The π population of O9 in salicylaldehyde from density matrices under an energy cap

Salicylaldehyde, C₇H₆O₂, has the SMILES O=Cc1ccccc1O, whose order numbers its heavy atoms. It is held planar, with these (y, z) in Å: O1 (0.17, 3.03), C2 (0.90, 2.03), C3 (0.41, 0.66), C4 (1.32, −0.42), C5 (0.86, −1.73), C6 (−0.52, −1.97), C7 (−1.44, −0.93), C8 (−0.99, 0.40), O9 (−1.89, 1.39), H on O9 (−1.39, 2.25). The other hydrogens lie on the outer bisectors, with C–H = 1.09 Å. Ĥ is the Coulomb Hamiltonian of 8 of its 10 valence π electrons (56 electrons in all are frozen) in 8 orbitals: π₂² π₃² π₄² π₅² of Hartree–Fock (RHF) in 6-31G, and the 4 virtual π combinations closest to the STO-3G space. Its rounded integrals define a finite-basis problem, not the continuum one. Energies are in mEh, with totals counted from E(RHF) = −418.124 Eh. The Fock levels are π₂ −548 (43% on O1), π₃ −492 (22% on C5), π₄ −367 (27% on C3), π₅ −329 (30% on C5), π₆ 124 (29% on C2), π₇ 218 (27% on C8), π₈ 275 (30% on C2) and π₉ 444. Percentages are uncertified weights of orbitals on atoms and, below, of vectors in excitations i → a of the RHF determinant (only the largest are listed).

ψ is the lowest of 1764 ¹A′ states (in Cs), and A is the π population of O9, the number of electrons in its atomic orbital. Operators are projected on these states. Atomic orbitals are the valence STO-3G functions, projected on all valence π orbitals, inactive ones included, and Löwdin-orthogonalized. Enclose ⟨A⟩ in ψ by semidefinite programs over the 1108 elements of the one- and two-electron density matrices, given the electron number N, the spin S and an upper bound U on the energy. Bounds are rounded outwards. Widths are taken from the printed bounds; other table entries, intermediate steps and diagnostics use unrounded values.

The one-electron matrix of A has the rounded eigenvalues 0 (×7), 0.61, and the frozen electrons add 0.781. Filling the unrounded ones from either end with 4 pairs gives A₋ = 0.78 ≤ A ≤ A₊ = 2. Shell by shell, RHF gives 0.7809 (frozen electrons) + 2×0.2229 (π₂) + 2×0.1773 (π₃) + 2×0.1385 (π₅) ≈ 1.858. Every state has ⟨O†O⟩ ≥ 0 for O ~ aa (D), a†a† (Q) and a†a (G), and ⟨O†O + OO†⟩ ≥ 0 for aaa (T1). For O ~ a†a that keep its spin and spatial symmetry, the eigenstate ψ also obeys 28 Brillouin equations ⟨[Ĥ, O]⟩ = 0 (B) and, being the lowest, stability, ⟨[O†, [Ĥ, O]]⟩ ≥ 0 (St). So ⟨A⟩ lies between the extremes of A over all density matrices that pass these tests and have ⟨Ĥ⟩ ≤ U; no gap is needed. With U = −77.97, from full CI, verified dual solutions give these intervals, whose widths are in units of 0.00494, the distance from RHF's 1.85821 to the uncertified true 1.85327:
conditions | largest block | seconds | energy ≥ | ⟨A⟩ | width
D and occupations ≤ 2 | 36 | 1.6 | −1967 | [0.78, A₊] | 250
DQ | 36 | 2.9 | −552 | [1.06, A₊] | 190
DQG | 64 | 5.4 | −93 | [1.73, 1.93] | 40
DQG + B | 64 | 5.0 | −93 | [1.789, 1.875] | 17
DQG + T1 | 168 | 14 | −81.8 | [1.798, 1.896] | 20
DQG + T1 + B | 168 | 12 | −81.8 | [1.831, 1.865] | 6.9

B removes 57% of the DQG width. It cannot raise the energy bound, since the relaxed set is closed under orbital rotations. T1 takes the distance from that bound to U from 15.03 to 3.83, for which a square-root law predicts a width of 0.2×√(3.83/15.03) ≈ 0.10; it is 0.098. Keeping occupations between 0 and 2, DQG + B gives [1.76, 1.89] without D, [1.76, 1.88] without Q and [1.07, 1.98] without G.

On states of this N and S, with the squares O†O sorted by O's spin, the DQG certificates read, with rounded multipliers, A − 1.73 ⪰ 0.00419(U − Ĥ) + squares, whose mean in ψ includes 33% from singlet G, 28% from triplet G and 17% from singlet D; and 1.93 − A ⪰ 0.00241(U − Ĥ) + squares, whose mean in ψ includes 33% from singlet G, 29% from triplet G and 16% from singlet Q. DQG's extreme one-electron density matrices (uncertified) differ most in:
element | of A | at the minimum | in ψ | at the maximum
π₅–π₆ | 0.053 | −0.088 | 0.024 | 0.110
π₂–π₇ | 0.09 | −0.104 | −0.006 | 0.085
π₃–π₇ | 0.08 | −0.094 | −0.003 | 0.083
π₅–π₇ | 0.071 | −0.062 | 0.029 | 0.112
The minimum has |⟨[Ĥ, O]⟩| = 99 for the rotation of π₂ into π₇, and a violated doublet T1 condition, led by a(π₅) a(π₅) a(π₇). The maximum has |⟨[Ĥ, O]⟩| = 98 for the rotation of π₂ into π₇, and a violated doublet T1 condition, led by a(π₅) a(π₅) a(π₇).

Looser caps give these intervals, beside the extremes over genuine states under the same cap:
cap U | all ¹A′ states (uncertified) | DQG | DQG + B | DQG + B + St
none | – | [0.78, A₊] | [0.78, A₊] | [1.04, 2.00]
0 (RHF) | [1.57, 1.99] | [1.52, 2.00] | [1.65, 1.91] | [1.65, 1.91]
−72.1 (CISD) | [1.79, 1.91] | [1.70, 1.94] | [1.77, 1.88] | [1.77, 1.88]
−77.97 (full CI) | [1.8519, 1.8546] | [1.73, 1.93] | [1.789, 1.875] | [1.789, 1.875]

Under the RHF cap, DQG + B gives a narrower interval than perfect knowledge of which density matrices belong to states would. With no cap, B and St leave 79% of DQG's interval, and B alone 100%. Every interval contains the RHF value, 1.8582, so the direction of the correlation shift is not decided.